Ising triangular tube, with J₁, J₂, J₃, J₄, J₅ and h

Each cell of an infinite triangular tube has spins a, b and c, each ±1. A prime marks a spin of the previous cell. The energy is the sum over cells of w = J₁(ab + bc + ac) + J₂(aa′ + bb′ + cc′) + J₃(ab′ + bc′ + ca′) + J₄(ba′ + cb′ + ac′) + J₅(aba′b′ + bcb′c′ + aca′c′) − h(a + b + c). Bound the least energy per cell, E₀, over all sequences, for (J₁, J₂, J₃, J₄, J₅, h) = (2, −6, 1, 6, 4, 7), (3, 3, 2, 1, 2, 5) and (2, 2, 2, 1, 1, 1).

A sequence is a walk v → v′ on 8 states, the last cell, and w(x) is the cost of appending x. For any function u, u(v′) − u(v) telescopes, so E₀ ≥ min [w + u(v′) − u(v)] over all steps. Any cycle's mean cost is an upper bound, and the best u reaches the minimum mean cycle.

For (2, −6, 1, 6, 4, 7), no step is cheaper than appending +−+ to +−−, so E₀ ≥ −2 − 6 + 1 − 18 − 4 − 7 = −36. Let fₖ(v) = min [w + fₖ₋₁(v′)], with f₀ = 0, be the least cost of k steps from v.

v | w(+++) | w(++−) | w(+−+) | w(+−−) | w(−++) | w(−+−) | w(−−+) | w(−−−) | f₁ | f₂ | f₃ | f₄
+++ | 0 | −12 | −12 | 0 | −12 | 0 | 0 | 36 | −12 | −36 | −70 | −94
++− | −18 | −22 | −10 | −22 | 10 | −2 | 42 | 22 | −22 | −58 | −80 | −116
+−+ | −18 | 10 | −22 | −2 | −10 | 42 | −22 | 22 | −22 | −58 | −80 | −116
+−− | −20 | −16 | −36 | −8 | 28 | 24 | 4 | 24 | −36 | −58 | −94 | −116
−++ | −18 | −10 | 10 | 42 | −22 | −22 | −2 | 22 | −22 | −58 | −80 | −116
−+− | −20 | −36 | 28 | 4 | −16 | −8 | 24 | 24 | −36 | −58 | −94 | −116
−−+ | −20 | 28 | −16 | 24 | −36 | 4 | −8 | 24 | −36 | −58 | −94 | −116
−−− | −6 | −14 | −14 | 2 | −14 | 2 | 2 | 42 | −14 | −36 | −72 | −94

Cutting the walk into free pieces of k steps gives E₀ ≥ min fₖ/k = −36, −29, −94/3, −29. Karp's algorithm finds the cycle (++− +−− +−+ −−+ −++ −+−), which gives E₀ ≤ −29, leaving gaps of 9.9%, 0, 3.3%, 0. Gaps are relative to the full range of the energy per cell, from the minimum to the maximum mean cycle, 71. Take u = min [fₖ + 29k] over k = 0 to 4. Then no excess Δ = w + u(v′) − u(v) + 29 is negative:

v | u | Δ(+++) | Δ(++−) | Δ(+−+) | Δ(+−−) | Δ(−++) | Δ(−+−) | Δ(−−+) | Δ(−−−)
+++ | 0 | 29 | 17 | 17 | 22 | 17 | 22 | 22 | 65
++− | 0 | 11 | 7 | 19 | 0 | 39 | 20 | 64 | 51
+−+ | 0 | 11 | 39 | 7 | 20 | 19 | 64 | 0 | 51
+−− | −7 | 16 | 20 | 0 | 21 | 64 | 53 | 33 | 60
−++ | 0 | 11 | 19 | 39 | 64 | 7 | 0 | 20 | 51
−+− | −7 | 16 | 0 | 64 | 33 | 20 | 21 | 53 | 60
−−+ | −7 | 16 | 64 | 20 | 53 | 0 | 33 | 21 | 60
−−− | 0 | 23 | 15 | 15 | 24 | 15 | 24 | 24 | 71

Δ vanishes along −+− → ++− → +−− → +−+ → −−+ → −++ → −+−, which repeats (++− +−− +−+ −−+ −++ −+−), so E₀ = J₂ + J₃ − J₁ − 3J₄ − J₅ = −29. No other cycle ties. A cheapest fault, …(++− +−− +−+ −−+ −++ −+−) ++− ++− +−− +−+ −−+ −++ −+− (++− +−− +−+ −−+ −++ −+−)…, pays 7 on ++− → ++−. Now vary J₂ alone. As E₀ is concave, certificates at the crossings and limits (not shown) prove the whole table.

a ground state | E₀ | range
(++−) | 3J₂ − 4 | J₂ ≤ −19/2
(++− +−− +−+ −−+ −++ −+−) | J₂ − 23 | −19/2 ≤ J₂ ≤ 7/2
(+++ +−−) | −16 − J₂ | 7/2 ≤ J₂ ≤ 13/2
(+++ −−−) | −3 − 3J₂ | J₂ ≥ 13/2

For (3, 3, 2, 1, 2, 5), no step is cheaper than appending +++ to −−−, so E₀ ≥ 9 − 9 − 6 − 3 + 6 − 15 = −18.

v | w(+++) | w(++−) | w(+−+) | w(+−−) | w(−++) | w(−+−) | w(−−+) | w(−−−) | f₁ | f₂ | f₃ | f₄
+++ | 18 | −4 | −4 | −6 | −4 | −6 | −6 | 12 | −6 | −20 | −30 | −42
++− | −2 | 4 | −8 | 2 | −12 | −2 | 2 | 16 | −12 | −24 | −36 | −48
+−+ | −2 | −12 | 4 | −2 | −8 | 2 | 2 | 16 | −12 | −24 | −36 | −48
+−− | −14 | −12 | −8 | 14 | −8 | −2 | 2 | 28 | −14 | −24 | −36 | −48
−++ | −2 | −8 | −12 | 2 | 4 | 2 | −2 | 16 | −12 | −24 | −36 | −48
−+− | −14 | −8 | −8 | 2 | −12 | 14 | −2 | 28 | −14 | −24 | −36 | −48
−−+ | −14 | −8 | −12 | −2 | −8 | 2 | 14 | 28 | −14 | −24 | −36 | −48
−−− | −18 | −16 | −16 | 6 | −16 | 6 | 6 | 48 | −18 | −28 | −40 | −52

So E₀ ≥ min fₖ/k = −18, −14, −40/3, −13. Karp's algorithm finds the cycle (++− −++ +−+), which gives E₀ ≤ −12, leaving gaps of 10%, 3.3%, 2.2%, 1.7%. Gaps are relative to the full range, 60. Take u = min [fₖ + 12k] over k = 0 to 4. Then no excess Δ = w + u(v′) − u(v) + 12 is negative:

v | u | Δ(+++) | Δ(++−) | Δ(+−+) | Δ(+−−) | Δ(−++) | Δ(−+−) | Δ(−−+) | Δ(−−−)
+++ | 0 | 30 | 8 | 8 | 4 | 8 | 4 | 4 | 18
++− | 0 | 10 | 16 | 4 | 12 | 0 | 8 | 12 | 22
+−+ | 0 | 10 | 0 | 16 | 8 | 4 | 12 | 12 | 22
+−− | −2 | 0 | 2 | 6 | 26 | 6 | 10 | 14 | 36
−++ | 0 | 10 | 4 | 0 | 12 | 16 | 12 | 8 | 22
−+− | −2 | 0 | 6 | 6 | 14 | 2 | 26 | 10 | 36
−−+ | −2 | 0 | 6 | 2 | 10 | 6 | 14 | 26 | 36
−−− | −6 | 0 | 2 | 2 | 22 | 2 | 22 | 22 | 60

Δ vanishes along +−+ → ++− → −++ → +−+, which repeats (++− −++ +−+), so E₀ = 3J₄ − J₁ − J₂ − J₃ − J₅ − h = −12. No other cycle ties. A cheapest fault, …(++− −++ +−+) ++− +−+ (++− −++ +−+)…, pays 4 on ++− → +−+. Now vary h ≥ 0 alone.

a ground state | E₀ | range
(++− −++ +−+) | −7 − h | 0 ≤ h ≤ 14
(+++ ++−) | 7 − 2h | 14 ≤ h ≤ 26
(+++) | 33 − 3h | h ≥ 26

For (2, 2, 2, 1, 1, 1), no step is cheaper than appending +++ to −−−, so E₀ ≥ 6 − 6 − 6 − 3 + 3 − 3 = −9.

v | w(+++) | w(++−) | w(+−+) | w(+−−) | w(−++) | w(−+−) | w(−−+) | w(−−−) | f₁ | f₂ | f₃ | f₄
+++ | 21 | 1 | 1 | −7 | 1 | −7 | −7 | −3 | −7 | −14 | −19 | −26
++− | 7 | 3 | −1 | −1 | −5 | −5 | −1 | 3 | −5 | −12 | −17 | −24
+−+ | 7 | −5 | 3 | −5 | −1 | −1 | −1 | 3 | −5 | −12 | −17 | −24
+−− | −3 | −7 | −3 | 5 | −3 | −3 | 1 | 13 | −7 | −12 | −19 | −24
−++ | 7 | −1 | −5 | −1 | 3 | −1 | −5 | 3 | −5 | −12 | −17 | −24
−+− | −3 | −3 | −3 | 1 | −7 | 5 | −3 | 13 | −7 | −12 | −19 | −24
−−+ | −3 | −3 | −7 | −3 | −3 | 1 | 5 | 13 | −7 | −12 | −19 | −24
−−− | −9 | −9 | −9 | 3 | −9 | 3 | 3 | 27 | −9 | −16 | −23 | −28

So E₀ ≥ min fₖ/k = −9, −8, −23/3, −7. Karp's algorithm finds the cycle (+++ −−−), which gives E₀ ≤ −6, leaving gaps of 9.1%, 6.1%, 5.1%, 3.0%. Gaps are relative to the full range, 33. Take u = min [fₖ + 6k] over k = 0 to 4. Then no excess Δ = w + u(v′) − u(v) + 6 is negative:

v | u | Δ(+++) | Δ(++−) | Δ(+−+) | Δ(+−−) | Δ(−++) | Δ(−+−) | Δ(−−+) | Δ(−−−)
+++ | −2 | 27 | 9 | 9 | 0 | 9 | 0 | 0 | 0
++− | 0 | 11 | 9 | 5 | 4 | 1 | 0 | 4 | 4
+−+ | 0 | 11 | 1 | 9 | 0 | 5 | 4 | 4 | 4
+−− | −1 | 2 | 0 | 4 | 11 | 4 | 3 | 7 | 15
−++ | 0 | 11 | 5 | 1 | 4 | 9 | 4 | 0 | 4
−+− | −1 | 2 | 4 | 4 | 7 | 0 | 11 | 3 | 15
−−+ | −1 | 2 | 4 | 0 | 3 | 4 | 7 | 11 | 15
−−− | −5 | 0 | 2 | 2 | 13 | 2 | 13 | 13 | 33

Δ vanishes along −−− → +++ → −−−, which repeats (+++ −−−), so E₀ = 3J₁ − 3J₂ − 3J₃ − 3J₄ + 3J₅ = −6. The only other such cycle, (++− −+− −++ −−+ +−+ +−−), shares no state with it, so there is no residual entropy. Now vary h ≥ 0 alone.

a ground state | E₀ | range
(+++ −−−) | −6 | 0 ≤ h ≤ 2
(+++ +−−) | −4 − h | 2 ≤ h ≤ 10
(+++ ++−) | 6 − 2h | 10 ≤ h ≤ 18
(+++) | 24 − 3h | h ≥ 18